Bounds on the width of the lowest band of a planar rotor in the potential −cos φ − 8 cos 4φ − 3 cos 6φ

A planar rotor has H = (n − g)² + V in units of its rotational constant, with V = −cos φ − 8 cos 4φ − 3 cos 6φ and n = −i d/dφ on functions of period 2π. A flux of g quanta threads its ring. Bound the width of the lowest band, Δ, which is the ground energy at g = ½ minus that at g = 0.

Bounds, including derived ones, are rounded outwards (lower ones down, upper ones up). The relative width of Δ's interval comes from the printed numbers.

Gauging g away makes ψ periodic at g = 0 and antiperiodic at g = ½. Let E₀ be the lowest periodic level, and E₊ and E₋ the lowest even and odd antiperiodic ones, so that Δ = min(E₊, E₋) − E₀. In z = cos φ, V = −96z⁶ + 80z⁴ + 10z² − z − 5. Each of these states has the sign of a known function G, so μₜ = ∫zᵗ Gψ dφ are moments of a positive measure (Handy and Bessis). Write (H − E)Gh = GR, with primes for d/dz. Then ∫GRψ = 0 for h = zᵗ is their recursion, and their Hankel minors are nonnegative.
For E₀, with G = 1 and μ₀ = 1:
  R = (z² − 1)h″ + zh′ + (−96z⁶ + 80z⁴ + 10z² − z − 5 − E)h
  −96μₜ₊₆ + 80μₜ₊₄ + 10μₜ₊₂ − μₜ₊₁ + [(t² − 5) − E]μₜ − t(t − 1)μₜ₋₂ = 0
  μ₆ = (−5 − E − μ₁ + 10μ₂ + 80μ₄)/96
  μ₇ = (−4μ₁ − Eμ₁ − μ₂ + 10μ₃ + 80μ₅)/96
  μ₈ = (−37 − 5E − 5μ₁ + 44μ₂ − 6Eμ₂ − 6μ₃ + 460μ₄)/576
  μ₄μ₆ − μ₅² = (−5μ₄ − Eμ₄ − μ₁μ₄ + 10μ₂μ₄ + 80μ₄² − 96μ₅²)/96 ≥ 0
For E₊, with G = cos(φ/2) and μ₀ = 1:
  R = (z² − 1)h″ + (2z − 1)h′ + (−96z⁶ + 80z⁴ + 10z² − z − 4.75 − E)h
  −96μₜ₊₆ + 80μₜ₊₄ + 10μₜ₊₂ − μₜ₊₁ + [0.25(4t² + 4t − 19) − E]μₜ − tμₜ₋₁ − t(t − 1)μₜ₋₂ = 0
  μ₆ = (−19 − 4E − 4μ₁ + 40μ₂ + 320μ₄)/384
  μ₇ = (−4 − 11μ₁ − 4Eμ₁ − 4μ₂ + 40μ₃ + 320μ₅)/384
  μ₈ = (−143 − 20E − 68μ₁ + 230μ₂ − 24Eμ₂ − 24μ₃ + 1840μ₄)/2304
  μ₄μ₆ − μ₅² = (−19μ₄ − 4Eμ₄ − 4μ₁μ₄ + 40μ₂μ₄ + 320μ₄² − 384μ₅²)/384 ≥ 0
For E₋, with G = sin(φ/2) and μ₀ = 1:
  R = (z² − 1)h″ + (2z + 1)h′ + (−96z⁶ + 80z⁴ + 10z² − z − 4.75 − E)h
  −96μₜ₊₆ + 80μₜ₊₄ + 10μₜ₊₂ − μₜ₊₁ + [0.25(4t² + 4t − 19) − E]μₜ + tμₜ₋₁ − t(t − 1)μₜ₋₂ = 0
  μ₆ = (−19 − 4E − 4μ₁ + 40μ₂ + 320μ₄)/384
  μ₇ = (4 − 11μ₁ − 4Eμ₁ − 4μ₂ + 40μ₃ + 320μ₅)/384
  μ₈ = (−143 − 20E + 28μ₁ + 230μ₂ − 24Eμ₂ − 24μ₃ + 1840μ₄)/2304
  μ₄μ₆ − μ₅² = (−19μ₄ − 4Eμ₄ − 4μ₁μ₄ + 40μ₂μ₄ + 320μ₄² − 384μ₅²)/384 ≥ 0

An h with R > 0 contradicts this, and so excludes E. For G = cos(φ/2) and E = −4,
  h = z⁸ − 1.4z⁶ + 0.9z⁴ − 0.3z² − 0.07z + 0.195
  h′ = 8z⁷ − 8.4z⁵ + 3.6z³ − 0.6z − 0.07
  h″ = 56z⁶ − 42z⁴ + 10.8z² − 0.6
  R = −96z¹⁴ + 214.4z¹² − 188.4z¹⁰ − z⁹ + 158.05z⁸ + 0.12z⁷ − 147.47z⁶ + 1.9z⁵ + 71.925z⁴ − 4z³ − 10.355z² + 0.3175z + 0.52375
R is positive for −1 < z < 1. As h > 0 too, the local energy E + R/h exceeds E, and E₊ > −4 (Barta).
The table has the best bounds found as more moments are used, each with an exactly checked h. Diagonalization guides the search for E.

moments up to | E₀ | E₊ | E₋ | Δ | seconds
z⁶ | [−12.05, 9.89] | [−11.80, 10.16] | [−11.82, 10.16] | ≤ 22.3 | 0.2
z⁸ | [−9.01, 8.28] | [−7.75, 8.20] | [−8.18, 8.87] | ≤ 17.3 | 0.2
z¹⁰ | [−6.32, −0.60] | [−6.01, −0.60] | [−4.21, −0.20] | ≤ 5.72 | 0.2
z¹² | [−4.98, −0.73] | [−4.70, −0.65] | [−3.01, −0.52] | ≤ 4.33 | 0.2
z¹⁶ | [−3.39, −2.53] | [−3.29, −2.74] | [−1.58, −1.04] | ≤ 0.65 | 0.3
z²⁰ | [−3.080, −3.023] | [−3.068, −3.032] | [−1.348, −1.304] | ≤ 0.048 | 0.4
z²⁴ | [−3.0533, −3.0506] | [−3.0517, −3.0501] | [−1.3276, −1.3255] | ≤ 0.0032 | 0.7
z²⁸ | [−3.051985, −3.051900] | [−3.050923, −3.050875] | [−1.326607, −1.326546] | [0.000977, 0.001110] | 0.9
z³² | [−3.0519438, −3.0519416] | [−3.0508999, −3.0508986] | [−1.3265775, −1.3265759] | [0.0010417, 0.0010452] | 2
z⁴⁰ | [−3.05194272, −3.05194271] | [−3.05089927, −3.05089926] | [−1.32657672, −1.32657671] | [0.00104344, 0.00104346] | 3

The last interval for Δ has a width of 1.9×10⁻⁵ times its midpoint. At g = ½ the ground state is even about φ = 0 in this gauge, and the first excitation energy lies in [1.72432254, 1.72432256].

The same method gives Δ as the moment of inertia is scaled, with V and the unit of energy kept. The factors 2 and 3 were not tried, as diagonalization gives too small a Δ there.

factor | Δ
0.5 | [0.099626, 0.099643]
1 | [0.00104344, 0.00104346]